Raising a lower bound with batches of operators: 8 electrons in 7 orbitals of ethenethiol with its C1–C2 bond stretched to 1.50 Å

Ethenethiol (C₂H₄S, SMILES C=CS, with its heavy atoms numbered from the left), with its C1–C2 bond stretched from 1.32 to 1.50 Å. Bond lengths in Å: C2–H6 1.08. We keep 8 electrons in 7 localized RHF/6-31G* orbitals, and freeze the other 24. Filled in the mean field: 1 = σ(C2–H6), 2 = σ(C1–C2), 3 = p(S), 4 = π(C1–C2). Empty: 5 = π*(C1–C2), 6 = σ*(C1–C2), 7 = σ*(C2–H6).

Let a_p and b_p remove an up and a down electron from orbital p, and E_pq = a_p†a_q + b_p†b_q. Then H = Σ h_pq E_pq + ½ Σ (pq|rs) (E_pq E_rs − δ_qr E_ps) is defined by these rounded integrals, with h_pq = h_qp and (pq|rs) = (qp|rs) = (rs|pq). Any others are set to zero. That can drop small repulsion integrals. With that and the rounding, this H is only a model of the active space. Energies are in millihartree.
h11 = −3375, h22 = −3627, h33 = −2211, h44 = −2828, h55 = −2705, h66 = −2660, h77 = −2448, h12 = −123, h16 = 41, h17 = −368, h26 = 234, h27 = −1, h34 = −126, h35 = 161, h45 = 314, h67 = 17
(11|11) = 709, (11|22) = 393, (11|33) = 237, (11|44) = 355, (11|55) = 391, (11|66) = 404, (11|77) = 649, (22|22) = 705, (22|33) = 230, (22|44) = 485, (22|55) = 483, (22|66) = 645, (22|77) = 404, (33|33) = 453, (33|44) = 222, (33|55) = 242, (33|66) = 229, (33|77) = 233, (44|44) = 432, (44|55) = 438, (44|66) = 475, (44|77) = 350, (55|55) = 469, (55|66) = 495, (55|77) = 386, (66|66) = 642, (66|77) = 412, (77|77) = 649
(12|12) = 12, (14|14) = 17, (15|15) = 26, (16|16) = 19, (17|17) = 156, (24|24) = 58, (25|25) = 23, (26|26) = 149, (27|27) = 19, (34|34) = 7, (35|35) = 21, (45|45) = 137, (46|46) = 27, (47|47) = 11, (56|56) = 37, (57|57) = 18, (67|67) = 21
(11|12) = 15, (11|16) = 9, (11|17) = 11, (11|26) = −92, (11|27) = 29, (11|34) = 24, (11|35) = −30, (11|45) = −119, (11|67) = −7, (22|12) = 8, (22|16) = −29, (22|17) = 95, (22|26) = −9, (22|27) = −14, (22|35) = −47, (22|45) = −9, (22|67) = 4, (33|12) = −5, (33|16) = 11, (33|17) = 28, (33|26) = −28, (33|27) = −9, (33|34) = 11, (33|35) = 46, (33|45) = −43, (33|67) = 13, (44|12) = 7, (44|16) = −16, (44|17) = 68, (44|27) = −4, (44|35) = −43, (55|12) = 7, (55|16) = −12, (55|17) = 85, (55|26) = −11, (55|34) = 4, (55|35) = −44, (55|45) = −13, (55|67) = 6, (66|12) = 6, (66|16) = −23, (66|17) = 100, (66|27) = −11, (66|35) = −50, (66|67) = 7, (77|12) = 10, (77|16) = 9, (77|17) = −10, (77|26) = −98, (77|27) = 22, (77|34) = 23, (77|35) = −30, (77|45) = −114
(12|16) = −12, (12|17) = 11, (12|26) = −11, (12|27) = 12, (12|45) = −9, (12|67) = −12, (13|15) = −4, (14|15) = −21, (14|24) = 12, (14|25) = −9, (14|46) = −7, (14|47) = 12, (14|56) = 8, (14|57) = −15, (15|24) = −17, (15|25) = 9, (15|46) = 6, (15|47) = −14, (15|56) = −13, (15|57) = 19, (16|17) = −6, (16|26) = −6, (16|27) = −10, (16|34) = 4, (16|45) = −9, (16|67) = 15, (17|26) = −39, (17|27) = −6, (17|34) = 7, (17|35) = −10, (17|45) = −38, (17|67) = 11, (23|46) = −4, (24|25) = −5, (24|36) = −6, (24|47) = 7, (24|56) = 42, (24|57) = −11, (25|46) = 24, (25|47) = −6, (25|56) = −4, (25|57) = 8, (26|34) = −20, (26|35) = −4, (26|45) = 109, (26|67) = −8, (27|45) = −5, (27|67) = −17, (34|45) = −27, (35|45) = −5, (36|56) = −5, (45|67) = −6, (46|47) = −5, (46|57) = 6, (47|56) = 6, (47|57) = −14, (56|57) = −9

E₀ is the lowest energy of this finite-basis H for 8 electrons with total spin 0. ⟨H⟩ is linear in the moments γ_pq = ⟨E_pq⟩ and Γ(pq|rs) = ⟨E_pq E_rs⟩ − δ_qr γ_ps, the spin-free one- and two-electron reduced density matrices (RDMs). As H is real, we can take the state to be real, with γ_pq = γ_qp and Γ(pq|rs) = Γ(rs|pq) = Γ(qp|sr). Minimizing ⟨H⟩ over all values of the moments that meet a chosen set of necessary conditions is a semidefinite program, and gives a lower bound (the variational 2-RDM method, or bootstrap).

Our operators are the excitations E_pq, the triplet excitations M_pq = √6 b_p†a_q, the singlet pairs S_pq = b_q a_p + b_p a_q, the triplet pairs T_pq = √6 a_q a_p, the hole pairs S† and T†, and c_p = √2 a_p and c†. The square roots only clear fractions. Averaging a state over all directions of its spin leaves γ and Γ unchanged, so we always do so, for trial states too. Then γ and Γ determine the averages of our operators' products.

The N-representability conditions that we impose are:
- Sum rules, two for the number of electrons and one for the total spin: Σ γ_pp = 8, Σ_r Γ(pq|rr) = 7γ_pq and Σ_r Γ(pr|rq) = −2γ_pq.
- Box bounds: 0 ≤ γ_pp ≤ 2, 0 ≤ Γ(pp|qq) ≤ 4, and any other γ is within ±1 and Γ within ±2.
- ⟨A†A⟩ ≥ 0 for each single operator A above.
- The square O†O has ⟨O†O⟩ ≥ 0 for every real combination O of the operators in a chosen basis, so that their moment matrix ⟨A†B⟩ is positive semidefinite. It has a block for each type of operator, and the constant 1 counts as type E. Complete blocks give the P (S, T), Q (S†, T†) and G (E, M) conditions.

This H is small enough to diagonalize, so we do that first. To make a trial state, we take the main kets of the exact lowest state, and optimize and round their amplitudes. This trial state, which we don't normalize, gives an upper bound. In its kets, pq creates the singlet pair a_p†b_q† + a_q†b_p†, and pp creates a_p†b_p†.
ψ = 200|11 22 33 44⟩ − 44|11 22 33 55⟩ − 17|22 33 44 77⟩ − 14|11 33 44 66⟩ + 6|11 24 33 56⟩ − 6|11 26 33 45⟩ − 5|11 22 34 55⟩ + 5|11 33 55 66⟩ − 4|11 22 33 66⟩ − 4|14 22 33 57⟩ + 4|22 33 55 77⟩ + 3|11 22 35 44⟩ − 3|11 22 44 55⟩ + 3|17 26 33 44⟩ − 3|22 33 44 55⟩ − 2|11 33 44 55⟩ + 2|16 22 33 45⟩ + 2|16 27 33 44⟩ − |11 24 33 57⟩ − |11 33 44 77⟩ − |12 33 44 77⟩ + |17 22 35 44⟩ − |17 26 33 55⟩ − |22 33 44 66⟩ + |26 33 45 77⟩ + |33 44 66 77⟩
Its energy is U ≈ −14364.231, and its correlation energy, counted from its first ket, is 81. The orbitals hold 1.98, 1.98, 2.00, 1.89, 0.11, 0.02 and 0.02 electrons. By the gap we mean U minus the lower bound, and by a gain or loss a rise or fall of the lower bound. We also solve with complete blocks beforehand, and use that bound and E₀ to judge our progress and decide when to stop.

We start from the 150 operators that come nearest to annihilating ψ, and add 7 by a quick search that, after each solve, takes the candidate with the highest estimated gain per operator. That gives this basis:
Block E: all but the constant, E11, E22, E33, E44, E51, E52, E53, E54, E63, E64, E72, E73 and E74
Block M: all but M51, M52, M53, M61, M62, M63, M64, M71, M72, M73 and M74
Block S: all but S11, S12, S13, S14, S22, S23, S24, S33, S34 and S44
Block S†: all but S56†, S57† and S67†
Block T: all but T12, T13, T14, T23, T24 and T34
Block T†: all but T56†, T57† and T67†
Block c: c5, c6, c7
Block c†: c1†, c2†, c3†, c4†
The bound is then −14560.0.

For a large molecule, one solve for each operator is too slow, so here we add batches of up to 6. A candidate is an operator or small group that would give its block a negative eigenvalue at the minimizer, and its square is that of the lowest eigenvector. In each round we shortlist up to 80 candidates, by cheap estimates that use ψ. Choices are made before rounding, and ties or very near ties are broken arbitrarily. Gains, losses and computed bounds follow from the rounded gaps, so a very small gain or loss shows as zero. Moments, matrix entries, weights and other diagnostics are each rounded from unrounded values, so they can disagree in the last digits, or show as zero when small. Numbers are computed in floating point unless they are called proved. Proved bounds are rounded outwards, and the windows between them come from the printed numbers, as do percentages. By the minimizer we mean the optimal moments, taken near their analytic centre if they aren't unique.

If a square averages to −v at the minimizer, forcing it up to zero should raise the bound by about kv²/2, where k is its stiffness. A new operator often gains more than that, since it allows other squares too. One extra solve gives the stiffness of every square: 1/k = gᵀ(∇²Φ)⁻¹g, where g is the gradient of that average with respect to the independent moments, and Φ = −μ Σ log det is the interior-point solver's barrier, summed over the blocks and scalar inequalities, at the central path's point with μ = gap/200.

Candidates can overlap, if they push the minimizer the same way. With C_ij = g_iᵀ(∇²Φ)⁻¹g_j, the overlap of two is C_ij/√(C_ii C_jj), and a batch's joint estimate is the maximum of w·v − wᵀCw/2 over weights w ≥ 0. We fill batches in several ways: by violation per operator, by estimate per operator, by whatever adds most to the joint estimate per operator, and by estimate within each of the two most promising blocks, if that gives a full batch that is new. To offset the factors √6, we divide the violations in blocks M, T and T† by 3 before comparing them. We then solve again for each batch and keep the best. The gains of single candidates and pairs are shown only for comparison, and the pairs are mostly those with the lowest and highest overlaps.

The dual solution is a certificate: it writes ⟨H⟩ as the bound plus nonnegative terms, such as weighted squares. A term's slack is its value in ψ, so the slacks add up to the gap and show where the bound, or ψ, falls short. In a tight certificate, an operator's square can therefore have a large weight only if the operator nearly annihilates ψ. A certificate's split into squares isn't unique, so squares that we quote in different places can come from different splits.

Round 1. The gap is 195.8.
Terms with most slack, taking at most one from each block: the square of E45 + 0.63 E26 + 0.55 E62 − 0.21 E17 + … with weight 176 has 93; the square of S44† + 0.63 S55† + 0.51 S17† + 0.48 S26† + … with weight 45 has 30; 10(2 − Γ(46|47)) has 20.
The off-diagonal moments that lower the minimizer's energy most, relative to ψ, are Γ(26|45) = −1.03 (−0.17 in ψ; coefficient 218 in ⟨H⟩, counting every term with this moment), Γ(45|45) = −0.84 (−0.41 in ψ; coefficient 137 in ⟨H⟩) and γ45 = −0.05 (0.00 in ψ; coefficient 628 in ⟨H⟩).
The candidates in any of the batches:
add | lowest eigenvector of the enlarged matrix | eigenvalue −v | eigenvector's square in ψ | k | kv²/2 | gain
E54 | 0.7 E27 − 0.6 E54 − 0.3 E26 − 0.2 E45 + … | −1.8 | 0.50 | 24 | 39 | 131.0
E64 | 0.8 E47 − 0.6 E64 + 0.1 E25 − 0.1 E46 + … | −1.5 | 0.63 | 110 | 124 | 27.3
E74 | 0.7 E46 − 0.6 E74 − 0.4 E25 + 0.05 E15 + … | −1.6 | 0.67 | 93 | 119 | 27.1
M51 | 0.9 M47 + 0.3 M46 + 0.2 M51 − 0.2 M56 + … | −0.11 | 0.12 | 87 | 0.5 | 2.7
M52 | 0.8 M47 + 0.5 M52 − 0.4 M46 + 0.08 M36 + … | −2.0 | 1.2 | 10 | 20 | 54.1
M62 | 0.6 M26 − 0.6 M17 − 0.3 M54 − 0.09 M62 + … | −0.041 | 0.22 | 60 | 0.1 | 1.7
M64 | 0.8 M47 + 0.6 M64 − 0.2 M25 − 0.09 M46 + … | −4.5 | 1.8 | 13 | 132 | 68.4
M71 | 0.7 M17 − 0.5 M26 − 0.3 M45 − 0.2 M71 + … | −0.15 | 0.29 | 93 | 1.0 | 6.0
M74 | 0.7 M46 + 0.6 M74 + 0.4 M25 + 0.08 M15 + … | −5.0 | 2.0 | 11 | 138 | 31.3
S11 | S77 + 0.2 S11 − 0.1 S67 − 0.1 S17 + … | −0.087 | 0.020 | 440 | 1.7 | 6.3
S12 | 0.8 S67 + 0.4 S16 + 0.3 S77 − 0.1 S12 + … | −0.017 | 0.023 | 420 | 0.1 | 0.7
S14 | 0.9 S57 − 0.3 S14 + 0.3 S56 + 0.1 S46 + … | −0.054 | 0.10 | 360 | 0.5 | 1.7
S22 | 0.8 S66 + 0.4 S67 − 0.3 S26 + 0.05 S22 + … | −0.0081 | 0.0076 | 370 | <0.1 | 0.3
S24 | 0.7 S57 − 0.5 S24 − 0.5 S56 + 0.03 S15 + … | −0.68 | 0.40 | 86 | 20 | 36.0
S44 | 0.8 S67 − 0.6 S44 − 0.2 S55 − 0.09 S66 + … | −3.1 | 1.1 | 29 | 139 | 23.4
S56† | 0.9 S24† + 0.4 S56† − 0.2 S23† − 0.08 S14† + … | −0.29 | 0.17 | 19 | 0.8 | 34.1
S67† | 0.7 S44† − 0.6 S67† + 0.2 S55† + 0.05 S66† + … | −2.8 | 0.79 | 26 | 102 | 22.4
T56† | 0.9 T24† − 0.3 T56† − 0.2 T14† − 0.1 T23† + … | −0.42 | 0.39 | 67 | 5.9 | 30.2
Some pairs of them:
one | other | overlap | gain from both
E64 | M64 | 0.93 | 69.0
M64 | S44 | 0.96 | 69.6
S12 | S14 | −0.10 | 2.6
S56† | T56† | −0.74 | 55.3
The batches:
filled by | candidates | sum of estimates | joint estimate | gain
most violated | S44; S67†; E54; M74; E74; M64 | 669 | 174 | 159.3
highest estimates | S44; M74; M64; E74; E64; S67† | 754 | 153 | 86.5
best joint estimate | S44; E54; M71; S11; T56†; S56† | 187.4 | 185 | 172.2
block S only | S44; S24; S11; S14; S12; S22 | 161.3 | 162 | 74.3
block M only | M74; M64; M52; M71; M51; M62 | 291.6 | 151 | 99.3
We keep E54, M71, S11, S44, S56† and T56†. To see why E45 and E54 go together, note that E45|11 22 33 55⟩ = E54|11 22 33 44⟩. These kets have amplitudes −44 and 200 in ψ, so they cancel in E45 + 0.22 E54. Its square averages to 0.019 in ψ, against 0.11 for E45 alone. The new certificate has E54 in the square of E26 + 0.52 E45 − 0.28 E17 + 0.24 E54 + …, with weight 276, and its cross terms with E54 supply 132 of the coefficient 218 of Γ(26|45) in ⟨H⟩.

Round 2. The gap is 23.55.
Terms with most slack: the square of E26 + 0.51 E45 − 0.31 E17 + 0.24 E54 + … with weight 275 has 3.4; the square of M17 − 0.65 M26 − 0.65 M16 − 0.47 M22 + … with weight 31 has 2.6.
The candidates in any of the batches:
add | eigenvector | −v | in ψ | k | kv²/2 | gain
1 | 0.7 E35 − 0.5 E45 − 0.3 E27 − 0.1 + … | −0.0085 | 0.020 | 3400 | 0.12 | 0.37
E11, E22 | 0.5 E45 + 0.4 E22 − 0.4 E11 − 0.4 E77 + … | −0.044 | 0.0066 | 2500 | 2.4 | 6.05
E11, E44 | 0.5 E26 + 0.4 E44 − 0.4 E11 + 0.4 E45 + … | −0.052 | 0.011 | 1700 | 2.3 | 5.35
E44 | 0.7 E35 − 0.5 E45 − 0.3 E26 − 0.06 E44 + … | −0.011 | 0.022 | 3400 | 0.21 | 0.55
E51 | 0.5 E46 + 0.4 E37 − 0.4 E47 + 0.09 E51 + … | −0.011 | 0.012 | 1900 | 0.11 | 0.47
E53 | 0.7 E17 + 0.6 E26 − 0.3 E35 − 0.1 E53 + … | −0.020 | 0.019 | 3200 | 0.64 | 1.29
M51 | 0.6 M37 + 0.4 M47 + 0.4 M31 + 0.07 M51 + … | −0.022 | 0.018 | 680 | 0.16 | 0.39
M52 | 0.5 M46 − 0.4 M36 − 0.4 M32 − 0.08 M52 + … | −0.017 | 0.021 | 240 | 0.03 | 0.22
M61 | 0.7 M27 − 0.4 M45 + 0.2 M67 + 0.04 M61 + … | −0.0091 | 0.024 | 1900 | 0.08 | 0.24
M62 | 0.7 M26 − 0.5 M17 + 0.3 M45 − 0.1 M62 + … | −0.068 | 0.034 | 820 | 1.9 | 2.38
M72 | 0.6 M16 + 0.4 M45 − 0.4 M27 + 0.06 M72 + … | −0.016 | 0.020 | 370 | 0.05 | 0.41
M74 | 0.7 M15 + 0.4 M14 + 0.3 M46 + 0.05 M74 + … | −0.013 | 0.023 | 570 | 0.05 | 0.32
S22 | 0.9 S66 + 0.2 S77 + 0.2 S55 + 0.1 S22 + … | −0.037 | 0.0068 | 1200 | 0.82 | 1.15
S24 | 0.7 S56 − 0.6 S57 + 0.3 S47 + 0.1 S24 + … | −0.015 | 0.012 | 1000 | 0.11 | 0.19
S57† | 0.6 S14† + 0.6 S24† − 0.3 S37† − 0.1 S57† + … | −0.022 | 0.014 | 420 | 0.10 | 1.50
S67† | 0.7 S12† + 0.6 S44† + 0.2 S55† − 0.1 S67† + … | −0.027 | 0.024 | 800 | 0.29 | 1.13
Some pairs of them:
one | other | overlap | gain from both
1 | E44 | 0.96 | 3.19
E51 | M62 | −0.11 | 2.79
M52 | S57† | 0.74 | 1.75
S22 | S24 | −0.24 | 1.65
The batches:
filled by | candidates | sum of estimates | joint estimate | gain
most violated | S22; S67†; E11, E44; M62; S57† | 5.41 | 5.2 | 10.02
highest estimates | M62; E11, E22; S22; E53; S67† | 6.05 | 6.5 | 11.22
best joint estimate | M62; E11, E22; E53; S22; S24 | 5.87 | 6.9 | 11.22
block E only | E11, E22; E53; E44; 1; E51 | 3.48 | 3.7 | 10.11
block M only | M62; M51; M61; M74; M72; M52 | 2.27 | 2.2 | 3.81
We keep E11, E22, E53, M62, S22 and S24. The sum E11 + E77 counts the electrons in σ(C2–H6) and σ*(C2–H6) together, and that number fluctuates much less than its parts: its variance is 0.0015 in ψ, against 0.032 for E11 alone. The new certificate has E11 in the square of E26 + 0.85 E66 + 0.83 E22 − 0.83 E11 − 0.83 E77 + …, with weight 79.

Round 3. The gap is 12.33.
The candidates in any of the batches:
add | eigenvector | −v | in ψ | k | kv²/2 | gain
1 | 0.4 E45 + 0.4 E26 − 0.3 E77 + 0.7 + … | −0.0035 | 0.0018 | 110000 | 0.67 | 1.64
E33 | 0.5 E33 − 0.5 E22 − 0.5 E66 + 0.3 E45 + … | −0.0065 | 0.0018 | 7900 | 0.17 | 0.52
E44 | 0.5 E44 + 0.5 E55 − 0.4 E77 + 0.3 E45 + … | −0.022 | 0.0032 | 3600 | 0.87 | 1.93
E51 | 0.7 E46 − 0.5 E47 + 0.3 E25 + 0.08 E51 + … | −0.011 | 0.0091 | 4100 | 0.25 | 0.59
E72 | 0.5 E35 − 0.5 E26 + 0.5 E17 − 0.05 E72 + … | −0.0050 | 0.0067 | 6300 | 0.08 | 0.37
E74 | 0.9 E25 + 0.4 E15 + 0.2 E46 − 0.07 E74 + … | −0.0074 | 0.0077 | 620 | 0.02 | 0.29
S12 | 0.8 S77 + 0.4 S67 − 0.4 S55 − 0.07 S12 + … | −0.0088 | 0.010 | 4200 | 0.16 | 0.30
S13 | 0.6 S56 − 0.6 S57 − 0.4 S46 + 0.006 S13 + … | −0.000064 | 0.011 | 25000 | <0.01 | 0.00
S14 | 0.8 S57 − 0.5 S56 − 0.1 S24 − 0.07 S14 + … | −0.0090 | 0.014 | 6100 | 0.25 | 0.33
S23 | 0.6 S57 − 0.6 S56 + 0.4 S46 − 0.015 S23 + … | −0.00032 | 0.013 | 87 | <0.01 | 0.00
S33 | 0.7 S55 + 0.4 S45 − 0.3 S67 + 0.02 S33 + … | −0.0015 | 0.010 | 51 | <0.01 | 0.02
S34 | 0.8 S55 + 0.5 S45 + 0.3 S77 − 0.06 S34 + … | −0.0069 | 0.0073 | 40 | <0.01 | 0.09
S57† | 0.7 S24† + 0.5 S14† + 0.3 S23† − 0.1 S57† + … | −0.020 | 0.014 | 11 | <0.01 | 1.00
S67† | 0.8 S22† − 0.5 S12† − 0.3 S44† + 0.06 S67† + … | −0.0066 | 0.0080 | 2900 | 0.06 | 0.21
Some pairs of them:
one | other | overlap | gain from both
1 | E44 | 0.56 | 1.99
E33 | S33 | 0.00 | 0.53
E74 | S34 | −0.66 | 0.42
S23 | S57† | 1.00 | 1.00
The batches:
filled by | candidates | sum of estimates | joint estimate | gain
most violated | E44; S57†; E51; S14; S12; E74 | 1.55 | 1.3 | 3.76
highest estimates | E44; 1; S14; E51; E33; S12 | 2.37 | 1.5 | 3.20
best joint estimate | E44; S14; S12; 1; E51; S67† | 2.26 | 1.6 | 3.33
block E only | E44; 1; E51; E33; E72; E74 | 2.06 | 1.3 | 3.77
block S only | S14; S12; S34; S33; S13; S23 | 0.41 | 0.42 | 0.88
We keep the constant, E33, E44, E51, E72 and E74. The sum E44 + E55 counts the electrons in π(C1–C2) and π*(C1–C2) together, and that number fluctuates much less than its parts: its variance is 0.0052 in ψ, against 0.19 for E44 alone. The new certificate has E44 in the square of E77 + 0.98 E11 − 0.8 E17 − 0.56 E44 − 0.54 E55 + …, with weight 79.

With 18 operators added, the bound is −14372.79 and the gap is 8.56. We stop here, because little is left to gain in this way.

To judge what completing one block would gain, we can add up kv²/2 over the negative eigenvectors that it would have at the last minimizer:
block | lowest eigenvalue | Σ kv²/2 | gain
E | −0.0079 | 0.01 | 0.61
M | −0.018 | 0.01 | 0.50
S | −0.0085 | <0.01 | 0.24
S† | −0.012 | 0.02 | 0.41
T | −0.00044 | <0.01 | 0.00
T† | −0.00034 | <0.01 | 0.01
Completing every block, which gives all of P, Q and G, would leave a gap of 7.41. Adding the T1 and T2 conditions as well, ⟨O†O + OO†⟩ ≥ 0 for every cubic O, would leave 1.498.

Call an orbital full if it holds over 1.5 electrons in ψ, empty if under 0.5, and otherwise half-full. This is what the bound loses when a whole class of operators is taken out of the basis, leaving aside the constant and any linear operators:
block | takes electrons from | puts them into | operators | loss
E | full | full | 16 | 17.50
E | empty | full | 12 | 429
E | full | empty | 8 | 422
E | empty | empty | 9 | 16.57
M | full | full | 16 | 0.87
M | empty | full | 12 | 6.73
M | full | empty | 3 | 6.65
M | empty | empty | 9 | 0.82
S | full, full | – | 4 | 4.05
S | empty, full | – | 12 | 0.19
S | empty, empty | – | 6 | 4.06
S† | – | full, full | 10 | 6.58
S† | – | empty, full | 12 | 0.78
S† | – | empty, empty | 4 | 6.34
T | empty, full | – | 12 | 0.02
T | empty, empty | – | 3 | 0.00
T† | – | full, full | 6 | 0.03
T† | – | empty, full | 12 | 0.51
T† | – | empty, empty | 1 | 0.00

The sum-of-squares certificate for the conditions that we chose, rounded to rational numbers and verified in exact arithmetic, proves E₀ ≥ −14372.79. These are some of its main squares:
weight | operator | slack
417 | E26 + 0.29 E45 + 0.17 E54 + 0.26 + … | 0.9
351 | E17 + 0.18 E66 + 0.16 E22 − 0.43 + … | 0.5
115 | E45 − 0.41 E11 − 0.37 E77 + 0.23 E66 + … | 0.6
95 | E77 + 0.98 E11 − 0.55 E66 − 0.54 E12 + … | 0.7
83 | M17 − 0.23 M26 + 0.22 M11 + 0.13 M34 + … | 0.3
22 | M26 + 0.73 M22 + 0.71 M66 + 0.52 M44 + … | 0.2
Note that E26|11 26 33 45⟩ = 2 E54|11 22 33 44⟩ and E26|11 24 33 56⟩ = −E54|11 22 33 44⟩. In ψ, |11 26 33 45⟩, |11 24 33 56⟩ and |11 22 33 44⟩ have amplitudes −6, 6 and 200, so they cancel in E26 + 0.09 E54. Its square averages to 0.011 in ψ, against 0.026 for E26 alone.

With the trial state, we have proved −14372.79 ≤ E₀ ≤ −14364.23, a window of 8.56, or 11% of ψ's correlation energy. Our earlier diagonalization gave E₀ ≈ −14365.55, so the lower bound is off by 7.24 and the upper by 1.32.